Flux 0 or π in the Hubbard model on the ladder with unequal legs

Spin-½ electrons move on an infinite one-dimensional lattice with sites A and B in each cell. Each cell's bonds, with the far end's cell offset in brackets, are of three types:
  α (one leg): A–A(1), with t = 1
  β (the other leg): B–B(1), with t = 0.7
  γ (rungs): A–B, with t = 1
Each site has three bonds.

  H = −Σ_bonds t T_ij + Σ_sites U d_i,

with T_ij = Σ_σ (c†_iσ c_jσ + h.c.), n_i = n_i↑ + n_i↓ and d_i = n_i↑ n_i↓. Here U = 1. In a second model t has the opposite sign on A–A(1), in every cell. Which has the lower ground-state energy per site e, at n = 1/4, 1/2, 3/4, 1 and 5/4 electrons per site?

Bounds are rounded outwards (lower ones down, upper ones up). Gaps come from the printed numbers.

Only the product of signs around a ring matters. The mean diagonal element of the k-th power of the matrix −t_ij sums closed walks of k steps. For k = 2 to 6 it is 2.49, 0, 13.4803, 0 and 83.90229 in the first model, and 2.49, 0, 7.8803, 0 and 29.55429 in the second, so rings of four sites tell them apart.

Lower bounds come from Anderson's argument. In a symmetry-averaged state equivalent terms have equal means, so one cell of H − μ Σ n_i has the same mean as any cluster operator h with the same total coefficient for each type of term. That mean is at least the lowest level of h over all particle numbers. In the second model the symmetries may change signs of c, so within a type a hopping on a reversed bond counts with a minus sign. The coefficients are optimized on the sites A0 B0 A1 B1, and then on A0 B0 A1 B1 A2 B2 A3 B3, there with T_ij and S_i·S_j allowed on further pairs (S_i the spin at i), in 7 s a point. Sites are named by position, so B1 is site B of cell 1. Upper bounds are from matrix-product states of bond dimension up to 56. The gap between the two is given relative to the energy that the upper bound gains over uncorrelated sites, filled at random so as to minimize just the on-site terms.

For the first model at n = 3/4, with sites numbered from 1 as listed, the coefficients on four sites, at μ = −0.21, round to
  h = −T_13 − 0.7 T_24 − (T_12 + T_34)/2 + (d_1 + d_3)/2 + (d_2 + d_4)/2 + 0.21(n_1 + n_3)/2 + 0.21(n_2 + n_4)/2.
With 0, 1, 2, … electrons the lowest levels are about 0.00, −1.27, −2.41, −2.523, −2.523, −1.81, −0.99, 0.86, 2.84. The proved minimum gives e ≥ [−2.5232 − 0.21 × 1.5]/2 ≥ −1.420.

For the second, the coefficients on four sites, at μ = −1.2, round to
  h = T_13 − 0.7 T_24 − (T_12 + T_34)/2 + (d_1 + d_3)/2 + (d_2 + d_4)/2 + 1.2(n_1 + n_3)/2 + 1.2(n_2 + n_4)/2.
The levels are about 0.00, −0.54, −0.87, −1.075, −1.071, 0.62, 2.53, 4.56, 6.80. The proved minimum gives e ≥ [−1.0754 − 1.2 × 1.5]/2 ≥ −1.438.

The table's other lower bounds, including all those on 8 sites, come from separate certificates that are not shown. Unless stated otherwise, what follows uses the better lower bound in each row.
n | model | lower bound, 4 sites | lower bound, 8 sites | upper bound | uncorrelated sites | gap
1/4 | first | −0.687 | −0.672 | −0.627 | 0 | 7.2%
1/4 | second | −0.569 | −0.545 | −0.502 | 0 | 8.6%
1/2 | first | −1.312 | −1.055 | −0.994 | 0 | 6.1%
1/2 | second | −1.037 | −0.935 | −0.868 | 0 | 7.7%
3/4 | first | −1.420 | −1.153 | −1.076 | 0 | 7.2%
3/4 | second | −1.438 | −1.180 | −1.126 | 0 | 4.8%
1 | first | −1.472 | −1.120 | −1.033 | 0 | 8.4%
1 | second | −1.736 | −1.328 | −1.290 | 0 | 2.9%
5/4 | first | −1.170 | −0.903 | −0.826 | 0.250 | 7.2%
5/4 | second | −1.188 | −0.930 | −0.876 | 0.250 | 4.8%

The second energy minus the first lies, at
  n = 1/4: between −0.545 + 0.627 = 0.082 and −0.502 + 0.672 = 0.17, so the first model is lower.
  n = 1/2: between −0.935 + 0.994 = 0.059 and −0.868 + 1.055 = 0.187, so the first model is lower.
  n = 3/4: between −1.180 + 1.076 = −0.104 and −1.126 + 1.153 = 0.027, so these bounds do not decide. The trial energies differ by −0.05.
  n = 1: between −1.328 + 1.033 = −0.295 and −1.290 + 1.120 = −0.17, so the second model is lower.
  n = 5/4: between −0.930 + 0.826 = −0.104 and −0.876 + 0.903 = 0.027, so these bounds do not decide. The trial energies differ by −0.05.
The 4-site bounds already decide n = 1/4. By continuity the two energies cross between n = 1/2 and 1.